Enclosing the natural occupation numbers of triplet LiN

LiN has a bond of 1.86 Å, with z pointing from Li to N. Ĥ is the Coulomb Hamiltonian of 6 electrons (4 more are frozen) in 10 orbitals: 3σ² 4σ² 1π² of Hartree–Fock (ROHF) in cc-pVTZ, and the 6 virtual combinations with the largest summed exchange integrals with them. Its rounded integrals define a finite-basis problem, not the continuum one. Energies are in mEh, with totals counted from E(ROHF) = −61.829 Eh. The spin-averaged Fock levels are 3σ −826 (88% on N), 4σ −305 (96% on N), 1π −61 (95% on N), 5σ 2921, 2π 3136, 6σ 3235 and 1δ 3291. Percentages are uncertified weights of orbitals on atoms and, below, of vectors in excitations i → a of the ROHF determinant (only the largest are listed).

ψ is the lowest of 1746 ³A₂ states (in C₂v), and n₁ ≥ … ≥ n₁₀ are the eigenvalues of its spin-summed one-electron density matrix. Given sharp floors L under its energy and β under the next level, bound them from the energies E and occupations of trial states φ: configuration interaction truncated by excitation rank. Bounds are rounded outwards. Widths are taken from the printed bounds; other table entries, intermediate steps and diagnostics use unrounded values.

As an exception, sums of occupations come from their rounded bounds. The margin (±) from Weyl's inequality is rounded up.

The second ³A₂ level (95% 4σ → 5σ), rounded down, is β = 2583. A verified Cholesky factorization of Ĥ − β plus a rank-one term proves that only ψ lies below it (this step needs the whole matrix, and is not timed below). A converged Temple bound gives L ≈ −47.134. By Eckart, the angle between φ and ψ has sin²θ ≤ (E − L)/(β − L). Half of any orbital's occupation is a probability, sin²α, and no measurement separates two states by more than their angle, so α moves by at most θ. By min–max this holds for each n_k.

CISD lies 0.31872 above L, so θ ≤ arcsin √(0.31872/2630.134) ≈ 0.01101. Its n₅ = 0.00281 has α = 0.0375, so ψ's lies between 2 sin²(0.0375 − θ) and 2 sin²(0.0375 + θ), in [0.0014, 0.0048]. Its n₂ = 1.99237 has α = 1.5090, so ψ's lies between 2 sin²(1.5090 − θ) and 2 sin²(1.5090 + θ), in [1.9894, 1.9949]. Weyl's inequality with the trace distance gives only n₅ = 0.0028 ± 0.0221, which does not even prove it positive. The last column divides by the uncertified true n₅ = 0.00287.
φ | dimension | ms to find φ | E − L | θ ≤ | true θ (uncertified) | n₂ of φ | of ψ | n₅ of φ | of ψ | width/n₅
ROHF | 1 | <0.1 | 47.1 | 0.135 | 0.099 | 2 | [1.964, 2] | 0 | [0, 0.036] | 13
CIS | 21 | 0.6 | 37.5 | 0.120 | 0.085 | 1.9972 | [1.951, 2] | 0.0015 | [0, 0.044] | 15
CISD | 162 | 3 | 0.319 | 0.0111 | 0.0058 | 1.9924 | [1.9894, 1.9949] | 0.0028 | [0.0014, 0.0048] | 1.2
CISDT | 654 | 61 | 0.0794 | 0.00550 | 0.0027 | 1.9923 | [1.9908, 1.9936] | 0.0029 | [0.0020, 0.0038] | 0.63
CISDTQ | 1350 | 1300 | 0.000248 | 0.000308 | 0.00013 | 1.9922 | [1.99214, 1.99231] | 0.0029 | [0.002822, 0.002916] | 0.033

With CISDTQ's θ ≤ 0.000308:
occupation | φ's natural orbital | in φ | α | in ψ
n₁ | 91% 4σ | 1.99464 | 1.51903 | [1.99458, 1.99471]
n₂ | 91% 3σ | 1.99222 | 1.50840 | [1.99214, 1.99231]
n₃, n₄ | 100% 1π | 0.99975 | 0.78527 | [0.9991, 1.0004]
n₅ | 54% 6σ | 0.00287 | 0.03788 | [0.002822, 0.002916]
n₆, n₇ | 100% 2π | 0.00260 | 0.03608 | [0.002558, 0.002648]
n₈, n₉ | 100% 1δ | 0.00231 | 0.03396 | [0.002264, 0.002348]
n₁₀ | 54% 5σ | 0.00095 | 0.02180 | [0.000923, 0.000978]

The weak occupations, from n₅ on, add up to [0.01338, 0.01389], while 6 less the others gives [0.0121, 0.0151]. Between 0.02 and 1.98, a common rule for choosing active orbitals, lie n₃ to n₄, and provably no others. Lowering L by 0.1 would widen n₅ to [0.0020, 0.0039], by 1 to [0.0006, 0.0066] and by 10 to [0, 0.020].

Varying Li–N, with new orbitals, CISDTQ gives:
Li–N | E − L | β − L | θ ≤ | n₂ of φ | of ψ | n₅ of φ | of ψ
1.60 Å | 0.000241 | 2744 | 0.000297 | 1.9925 (3σ) | [1.99241, 1.99256] | 0.0027 (2π) | [0.002669, 0.002758]
1.86 Å | 0.000248 | 2630 | 0.000308 | 1.9922 (3σ) | [1.99214, 1.99231] | 0.0029 (6σ) | [0.002822, 0.002916]
2.20 Å | 0.000278 | 2522 | 0.000332 | 1.9919 (3σ) | [1.99180, 1.99197] | 0.0032 (5σ) | [0.00317, 0.00328]
2.50 Å | 0.000355 | 2373 | 0.000387 | 1.9915 (3σ) | [1.99135, 1.99156] | 0.0038 (5σ) | [0.00369, 0.00384]
3.00 Å | 0.000676 | 1620 | 0.000646 | 1.9894 (3σ) | [1.98925, 1.98964] | 0.0067 (5σ) | [0.00656, 0.00687]

So n₅ rises at each step from 1.60 Å to 3.00 Å.